The order of levels in a sextic potential in three dimensions

(a) A particle in three dimensions has H = −∇² + V with V = r⁶/2 + r⁴/2 + 4r² (ħ²/2m = 1). Let E(n, ℓ) be the level with n radial nodes and angular momentum ℓ ≥ 0. Place E(1, 0) among the nodeless levels E(0, ℓ).
(b) As in (a), with V = 2r⁶ + r⁴/2 + 4r².
(c) As in (a), with V = 4r⁶ + r⁴/2 + 4r².

Bounds are rounded outwards (lower ones down, upper ones up). Percentages come from the rounded numbers as printed.

(a) Sector ℓ = 0. Here ∇²ψ = ψ″ + 2ψ′/r, with weight r². The harmonic potential V₀ = 9r² has levels eₙ = 3(4n + 3). Since
  V − V₀ + 19/4 = r⁶/2 + r⁴/2 − 5r² + 19/4 = (1/2)r²(r² − 3/2)² + 2(r² − 49/32)² + 31/512 ≥ 0
min–max gives E(1, 0) ≥ 21 − 19/4 = 65/4.

Take φ = e^(−3r²/2) and the orthogonal χ = (r² − 1/2)φ. Matrix elements are taken as (g, Hh) = ∫(g′h′ + Vgh). Averaging over the normalized φ², ⟨rⁿ⁺²⟩/⟨rⁿ⟩ = (n + 3)/6, so ⟨r²⟩ = 1/2, ⟨r⁴⟩ = 5/12, ⟨r⁶⟩ = 35/72, ⟨r⁸⟩ = 35/48 and ⟨r¹⁰⟩ = 385/288. Then
  (φ, Hφ) = ⟨r⁶/2 + r⁴/2 + 13r²⟩ = 35/144 + 5/24 + 13/2 = 1001/144
  (φ, Hχ) = ⟨r⁸/2 + r⁶/4 + 51r⁴/4 − 25r²/2⟩ = 35/96 + 35/288 + 85/16 − 25/4 = −65/144
  (χ, Hχ) = ⟨r¹⁰/2 + 101r⁶/8 − 199r⁴/8 + 53r²/4⟩ = 385/576 + 3535/576 − 995/96 + 53/8 = 883/288
  ‖χ‖² = ⟨r⁴ − r² + 1/4⟩ = 5/12 − 1/2 + 1/4 = 1/6
The Ritz values solve (E − 1001/144)(E − 883/48) = 4225/3456, so E(0, 0) ≤ 1825/144 − √((103/18)² + 4225/3456) < 6.85 and E(1, 0) ≤ 1825/144 + √((103/18)² + 4225/3456) < 18.51.

Sector ℓ = 1, where ψ = rf(r) times a harmonic and the weight is r⁴. The state f = e^(−ar²/2) has ⟨rⁿ⁺²⟩/⟨rⁿ⟩ = (n + 5)/(2a), and kinetic energy 5a/2. So ⟨H⟩ = 5a/2 + 315/(16a³) + 35/(8a²) + 10/a, which has a minimum near a = 2.85, and a = 3 gives E(0, 1) ≤ 15/2 + 35/48 + 35/72 + 10/3 = 1735/144 < 12.05.

Sector ℓ = 3, where ψ = r³f(r) times a harmonic and the weight is r⁸. Here H ≥ inf U with U = V + div W − W² and div W = W′ + 8W/r. For W = 3r,
  div W = 27 and W² = 9r²
  U = r⁶/2 + r⁴/2 − 5r² + 27
  U − 89/4 = r⁶/2 + r⁴/2 − 5r² + 19/4 = (1/2)r²(r² − 3/2)² + 2(r² − 49/32)² + 31/512 ≥ 0
so E(0, 3) ≥ 89/4 = 22.25.

So E(0, 1) < E(1, 0) < E(0, 3), with 16.25 ≤ E(1, 0) ≤ 18.51, a width of 20% of its numerical height above E(0, 0). These bounds don't place E(0, 2). Numerically (uncertified), E(1, 0) ≈ 18.316, E(0, 0) ≈ 6.824, E(0, 1) ≈ 11.954, E(0, 2) ≈ 17.532 and E(0, 3) ≈ 23.533.

(b) Sector ℓ = 0. Here ∇²ψ = ψ″ + 2ψ′/r, with weight r². The harmonic potential V₀ = 9r² has levels eₙ = 3(4n + 3). Since
  V − V₀ + 8/3 = 2r⁶ + r⁴/2 − 5r² + 8/3 = (r² − 5/6)²(2r² + 23/6) + 1/216 ≥ 0
min–max gives E(1, 0) ≥ 21 − 8/3 = 55/3.

Take φ = e^(−2r²) and the orthogonal χ = (r² − 3/8)φ. Averaging over the normalized φ², ⟨rⁿ⁺²⟩/⟨rⁿ⟩ = (n + 3)/8, so ⟨r²⟩ = 3/8, ⟨r⁴⟩ = 15/64, ⟨r⁶⟩ = 105/512, ⟨r⁸⟩ = 945/4096 and ⟨r¹⁰⟩ = 10395/32768. Then
  (φ, Hφ) = ⟨2r⁶ + r⁴/2 + 20r²⟩ = 105/256 + 15/128 + 15/2 = 2055/256
  (φ, Hχ) = ⟨2r⁸ − r⁶/4 + 317r⁴/16 − 31r²/2⟩ = 945/2048 − 105/2048 + 4755/1024 − 93/16 = −777/1024
  (χ, Hχ) = ⟨2r¹⁰ − r⁸ + 637r⁶/32 − 3959r⁴/128 + 205r²/16⟩ = 10395/16384 − 945/4096 + 66885/16384 − 59385/8192 + 615/128 = 16725/8192
  ‖χ‖² = ⟨r⁴ − 3r²/4 + 9/64⟩ = 15/64 − 9/32 + 9/64 = 3/32
The Ritz values solve (E − 2055/256)(E − 5575/256) = 201243/32768, so E(0, 0) ≤ 3815/256 − √((55/8)² + 201243/32768) < 7.60 and E(1, 0) ≤ 3815/256 + √((55/8)² + 201243/32768) < 22.22.

Sector ℓ = 1, where ψ = rf(r) times a harmonic and the weight is r⁴. The state f = e^(−ar²/2) has ⟨rⁿ⁺²⟩/⟨rⁿ⟩ = (n + 5)/(2a), and kinetic energy 5a/2. So ⟨H⟩ = 5a/2 + 315/(4a³) + 35/(8a²) + 10/a, which has a minimum near a = 3.54, and a = 7/2 gives E(0, 1) ≤ 35/4 + 90/49 + 5/14 + 20/7 = 2705/196 < 13.81.

Sector ℓ = 3, where ψ = r³f(r) times a harmonic and the weight is r⁸. Here H ≥ inf U with U = V + div W − W² and div W = W′ + 8W/r. For W = 4r,
  div W = 36 and W² = 16r²
  U = 2r⁶ + r⁴/2 − 12r² + 36
  U − 205/8 = 2r⁶ + r⁴/2 − 12r² + 83/8 = (r² − 4/3)²(2r² + 35/6) + 1/216 ≥ 0
so E(0, 3) ≥ 205/8 > 25.62.

So E(0, 1) < E(1, 0) < E(0, 3), with 18.33 ≤ E(1, 0) ≤ 22.22, a width of 27% of its numerical height above E(0, 0). These bounds don't place E(0, 2). Numerically (uncertified), E(1, 0) ≈ 21.815, E(0, 0) ≈ 7.562, E(0, 1) ≈ 13.629, E(0, 2) ≈ 20.435 and E(0, 3) ≈ 27.921.

(c) Sector ℓ = 0. Here ∇²ψ = ψ″ + 2ψ′/r, with weight r². The harmonic potential V₀ = 16r² has levels eₙ = 4(4n + 3). Since
  V − V₀ + 38/5 = 4r⁶ + r⁴/2 − 12r² + 38/5 = (r² − 1)²(4r² + 6) + (5/2)(r² − 4/5)² ≥ 0
min–max gives E(1, 0) ≥ 28 − 38/5 = 102/5.

Take φ = e^(−9r²/4) and the orthogonal χ = (r² − 1/3)φ. Averaging over the normalized φ², ⟨rⁿ⁺²⟩/⟨rⁿ⟩ = (n + 3)/9, so ⟨r²⟩ = 1/3, ⟨r⁴⟩ = 5/27, ⟨r⁶⟩ = 35/243, ⟨r⁸⟩ = 35/243 and ⟨r¹⁰⟩ = 385/2187. Then
  (φ, Hφ) = ⟨4r⁶ + r⁴/2 + 97r²/4⟩ = 140/243 + 5/54 + 97/12 = 8507/972
  (φ, Hχ) = ⟨4r⁸ − 5r⁶/6 + 289r⁴/12 − 205r²/12⟩ = 140/243 − 175/1458 + 1445/324 − 205/36 = −1135/1458
  (χ, Hχ) = ⟨4r¹⁰ − 13r⁸/6 + 877r⁶/36 − 307r⁴/9 + 457r²/36⟩ = 1540/2187 − 455/1458 + 30695/8748 − 1535/243 + 457/108 = 2647/1458
  ‖χ‖² = ⟨r⁴ − 2r²/3 + 1/9⟩ = 5/27 − 2/9 + 1/9 = 2/27
The Ritz values solve (E − 8507/972)(E − 2647/108) = 1288225/157464, so E(0, 0) ≤ 16165/972 − √((3829/486)² + 1288225/157464) < 8.25 and E(1, 0) ≤ 16165/972 + √((3829/486)² + 1288225/157464) < 25.02.

Sector ℓ = 1, where ψ = rf(r) times a harmonic and the weight is r⁴. The state f = e^(−ar²/2) has ⟨rⁿ⁺²⟩/⟨rⁿ⟩ = (n + 5)/(2a), and kinetic energy 5a/2. So ⟨H⟩ = 5a/2 + 315/(2a³) + 35/(8a²) + 10/a, which has a minimum near a = 4.05, and a = 4 gives E(0, 1) ≤ 10 + 315/128 + 35/128 + 5/2 = 975/64 < 15.24.

Sector ℓ = 3, where ψ = r³f(r) times a harmonic and the weight is r⁸. Here H ≥ inf U with U = V + div W − W² and div W = W′ + 8W/r. For W = 4r,
  div W = 36 and W² = 16r²
  U = 4r⁶ + r⁴/2 − 12r² + 36
  U − 28 = 4r⁶ + r⁴/2 − 12r² + 8 = (r² − 1)²(4r² + 8) + r⁴/2 ≥ 0
so E(0, 3) ≥ 28.

So E(0, 1) < E(1, 0) < E(0, 3), with 20.40 ≤ E(1, 0) ≤ 25.02, a width of 28% of its numerical height above E(0, 0). These bounds don't place E(0, 2). Numerically (uncertified), E(1, 0) ≈ 24.497, E(0, 0) ≈ 8.191, E(0, 1) ≈ 14.988, E(0, 2) ≈ 22.715 and E(0, 3) ≈ 31.284.